15 to 105 fermions held together by springs and a Gaussian core

N identical fermions move in the three-dimensional continuum at zero total momentum, with H = Σpᵢ²/2m + Σv(rᵢⱼ) over all pairs and v(r) = r² + 2 exp(−(r/0.5)²). Units are ħ = m = 1. They have three spin states. Bound the bottom E of the spectrum when these hold 5 + 5 + 5, 8 + 8 + 7 or 35 + 35 + 35 particles.

Bounds are rounded outwards (lower ones down, upper ones up), with each boson energy in the summary rounded up. Gaps come from the printed numbers.

Pairs. At zero total momentum H is the sum over pairs of ap² + v with a = 2/N (Hall–Post), so an even pair is above that operator's lowest even level, and an odd pair above its lowest odd one. Even pairs outnumber odd ones by at most Σ(column − row) over the Young diagram whose columns are the spin populations.
Stars. H is also half the sum, over each choice of a central particle, of the others moving independently around it in ap² + v with a = 1/(N − 1) (Lévy-Leblond). They must fill its levels by Pauli's rule. Let Fₙ be the sum of the lowest n states; labels such as 1p count the levels within a partial wave. A spin state with n particles then contributes [(N − n)Fₙ + nFₙ₋₁]/2.
Upper bounds come from determinants of oscillator orbitals, the lowest being exp(−r²/2s), filled in the order x, y, z, xx, xy, xz, yy, …. With Q quanta, their internal kinetic energy is (Q + (3/2)(N − 1))/2s, and their potential energy is a sum of Talmi integrals Iₖ, the means of v in the densities r²ᵏ exp(−r²/2s). As v is convex in r², any tangent α + λr² lies below it, and that solvable problem bounds E from the same side (envelope theory).

N = 5 + 5 + 5. At a = 2/15 the even and odd levels are at least 1.500 and 2.002. The diagram gives −15, so at least 60 of the 105 pairs are odd, and E ≥ 45 × 1.500 + 60 × 2.002 ≥ 187.6. At a = 1/14 the lowest states are at or above 1.288 (1s), 1.589 (1p ×3) and 2.001 (1d ×5), so E ≥ 15 F₅ + 7.5 F₄ = 15 × 8.056 + 7.5 × 6.055 ≥ 166.2. The determinant has Q = 15 and ⟨H⟩ = 18/s + (2067/64)I₀ + (801/16)I₁ + (333/32)I₂ + (117/16)I₃ + (315/64)I₄. At s = 0.211, I₀, I₁, … ≈ 1.08682, 1.22383, 1.53981, 1.92237, 2.32969, so ⟨H⟩ ≈ 85.31 + 137.92 and E ≤ 223.3. The tangent at r = 1.01 has α ≈ 0.1717 and λ ≈ 0.8648, so E ≥ 105α + 36√(30λ) ≥ 201.3.

N = 8 + 8 + 7. At a = 2/23 the even and odd levels are at least 1.346 and 1.702. The diagram gives −55, so at least 154 of the 253 pairs are odd, and E ≥ 99 × 1.346 + 154 × 1.702 ≥ 395.3. At a = 1/22 the lowest states are at or above 1.180 (1s), 1.379 (1p ×3) and 1.674 (1d ×5), so E ≥ 15 F₈ + 16 F₇ + 3.5 F₆ = 15 × 12.013 + 16 × 10.339 + 3.5 × 8.665 ≥ 375.9. The determinant has Q = 31 and ⟨H⟩ = 32/s + (481/8)I₀ + 117I₁ + (61/8)I₂ + (195/4)I₃ + (39/2)I₄. At s = 0.175, I₀, I₁, … ≈ 1.063, 1.099, 1.318, 1.614, 1.941, so ⟨H⟩ ≈ 182.9 + 319.1 and E ≤ 502.0. The tangent at r = 0.973 has α ≈ 0.2170 and λ ≈ 0.8187, so E ≥ 253α + 64√(46λ) ≥ 447.6.

N = 35 + 35 + 35. At a = 2/105 the even and odd levels are at least 1.037 and 1.121. The diagram gives −1680, so at least 3570 of the 5460 pairs are odd, and E ≥ 1890 × 1.037 + 3570 × 1.121 ≥ 5961. At a = 1/104 the lowest states are at or above 0.962 (1s), 1.003 (1p ×3), 1.078 (1d ×5), 1.181 (1f ×7), 1.305 (1g ×9), 1.333 (2s), 1.386 (2p ×3) and 1.446 (1h ×11), so E ≥ 105 F₃₅ + 52.5 F₃₄ = 105 × 43.540 + 52.5 × 42.094 ≥ 6781. The determinant has Q = 315 and ⟨H⟩ = 235.5/s + ⟨V⟩. At s = 0.0909, ⟨H⟩ ≈ 2591 + 6203 and E ≤ 8794. The tangent at r = 0.882 has α ≈ 0.3661 and λ ≈ 0.6438, so E ≥ 5460α + 471√(210λ) ≥ 7475.

Summary. The first bound puts every pair in the even level. The gap is between the best lower bound and the upper one, relative to the trial state's kinetic energy.
N | no Pauli rule | parity | stars | envelope | upper bound | gap
5 + 5 + 5 | 157.5 | 187.6 | 166.2 | 201.3 | 223.3 | 26% (envelope)
8 + 8 + 7 | 340.5 | 395.3 | 375.9 | 447.6 | 502.0 | 30% (envelope)
35 + 35 + 35 | 5662 | 5961 | 6781 | 7475 | 8794 | 51% (envelope)
Subtracting the energy of a Gaussian state of as many bosons proves that antisymmetry costs at least 201.3 − 161.2 = 40.1 for N = 15, 447.6 − 352.1 = 95.5 for N = 23 and 7475 − 6247 = 1228 for N = 105.